Borromean windows of AABB and its parts, in exponential wells

Particles move in the three-dimensional continuum at zero total momentum, with H = Σkᵢpᵢ² + gΣxᵢⱼ v(rᵢⱼ), p = −i∇ and v(r) = −exp(−r). Here k = ħ²/2m is 1 for A and 1/2 for B, and x is 0 for AA, 1 for AB and 0.53 for BB. Like particles are bosons. For AAB, ABB and AABB, numbered as written, bound the critical g above which H has negative spectrum. Which can be bound while none of their parts is?

Bounds are rounded outwards (lower ones down, upper ones up), which can only narrow a proved window. The table's ratios come from the printed bounds, and are also rounded outwards.

Counting nodes at zero energy shows that p² + gv first binds at g₀ ∈ [1.4457, 1.4458]. So a pair binds at g₀(kᵢ + kⱼ)/x, which is in [2.168, 2.169] for AB and [2.727, 2.728] for BB.
If the kinetic energy T is at least Σaᵢⱼpᵢⱼ², with each pᵢⱼ conjugate to rᵢⱼ, then H ≥ 0 for g ≤ g₀ min(a/x). The naive shares (kᵢ + kⱼ)/(number of bodies − 1) drop each pair's overall motion, and Hall and Post's (kᵢ + kⱼ)(mᵢ + mⱼ)/Σm do not. Better still, take a simplex with squared edges Dᵢⱼ, put (Dⱼₗ − Dᵢₗ)/2Dᵢⱼ of each spectator's pₗ into pᵢⱼ, match T whenever pᵢ = −pⱼ and the rest vanish, and tune D until a is nearly proportional to x. Shares and their equations are exact rationals, used unrounded, and decimals of a/x are rounded down. In the other direction, a trial state has negative energy above g = ⟨T⟩/⟨−Σxv⟩.

AAB. For AB, the naive a/x = 3/4 gives 1.084, and Hall and Post's 9/8 gives 1.626. Edges D₁₂ = 43 and D₁₃ = 26 give p₁₂ = (p₁ − p₂)/2 and p₁₃ = (p₁ − p₃)/2 − (17/52)p₂. Matching needs
a₁₂ + 1.3676 a₁₃ ≈ 2
(1/4) a₁₂ + 1.0300 a₁₃ ≈ 1.5
so T ≈ 0.01236 p₁₂² + 1.453 (p₁₃² + p₂₃²). Now a/x ≥ 1.453, and nothing binds up to 2.100. A Gaussian with ⟨r²⟩ ≈ (25.0, 15.1) has ⟨T⟩ ≤ 0.4353 and ⟨Σxv⟩ ≤ −0.1366, so its energy is negative from g = 3.187.

ABB. For AB and BB, the naive a/x = (3/4, 0.9433) gives 1.084, and Hall and Post's (9/10, 1.509) gives 1.301. Edges D₁₂ = 12 and D₂₃ = 11 give p₁₂ = (p₁ − p₂)/2 − (1/24)p₃ and p₂₃ = (p₂ − p₃)/2. Matching needs
(745/576) a₁₂ + (1/4) a₂₃ = 3/2
(121/288) a₁₂ + a₂₃ = 1
so T = (1440/1369) (p₁₂² + p₁₃²) + (764/1369) p₂₃². Now a/x ≥ (1.051, 1.052), and nothing binds up to 1.519. A Gaussian with ⟨r²⟩ ≈ (15.3, 14.2) has ⟨T⟩ ≤ 0.3973 and ⟨Σxv⟩ ≤ −0.1727, so its energy is negative from g = 2.301.

AABB. For AB and BB, the naive a/x = (1/2, 0.6289) gives 0.722, and Hall and Post's (3/4, 1.257) gives 1.084. Edges D₁₂ = 101, D₁₃ = 69 and D₃₄ = 51 give p₁₂ = (p₁ − p₂)/2, p₁₃ = (p₁ − p₃)/2 − (16/69)p₂ − (3/23)p₄ and p₃₄ = (p₃ − p₄)/2. Matching needs
a₁₂ + 2.1426 a₁₃ ≈ 2
(1/4) a₁₂ + 1.4796 a₁₃ + (1/4) a₃₄ ≈ 1.5
0.5463 a₁₃ + a₃₄ ≈ 1
so T ≈ 0.009690 p₁₂² + 0.9289 (p₁₃² + p₁₄² + p₂₃² + p₂₄²) + 0.4925 p₃₄². Now a/x ≥ (0.9289, 0.9292), and nothing binds up to 1.342. A Gaussian with ⟨r²⟩ ≈ (22.9, 15.7, 11.9) has ⟨T⟩ ≤ 0.6264 and ⟨Σxv⟩ ≤ −0.3076, so its energy is negative from g = 2.037.

Sums of correlated Gaussians (their number and time in brackets) give upper bounds. A cluster also has negative spectrum once any part of it does, which gives the better upper bound 2.169 for AAB (from AB). The last column is the critical g relative to the g at which one of the cluster's pairs first binds, so it is at most 1.
cluster | critical g ≥ | ≤, small basis | ≤, large basis | ratio
AAB | 2.100 | 2.174 (8, 0.2 s) | 2.171 (32, 1.3 s) | [0.968, 1.000]
ABB | 1.519 | 1.835 (8, 0.2 s) | 1.822 (32, 1.6 s) | [0.700, 0.841]
AABB | 1.342 | 1.672 (10, 0.5 s) | 1.664 (48, 12 s) | [0.618, 0.768]
For AAB no window below the pair's 2.168 is proved. ABB is bound with no bound part for 1.822 < g ≤ 2.168. AABB has negative spectrum before any pair does, but ABB is only excluded up to 1.519, so which of them binds first is undecided.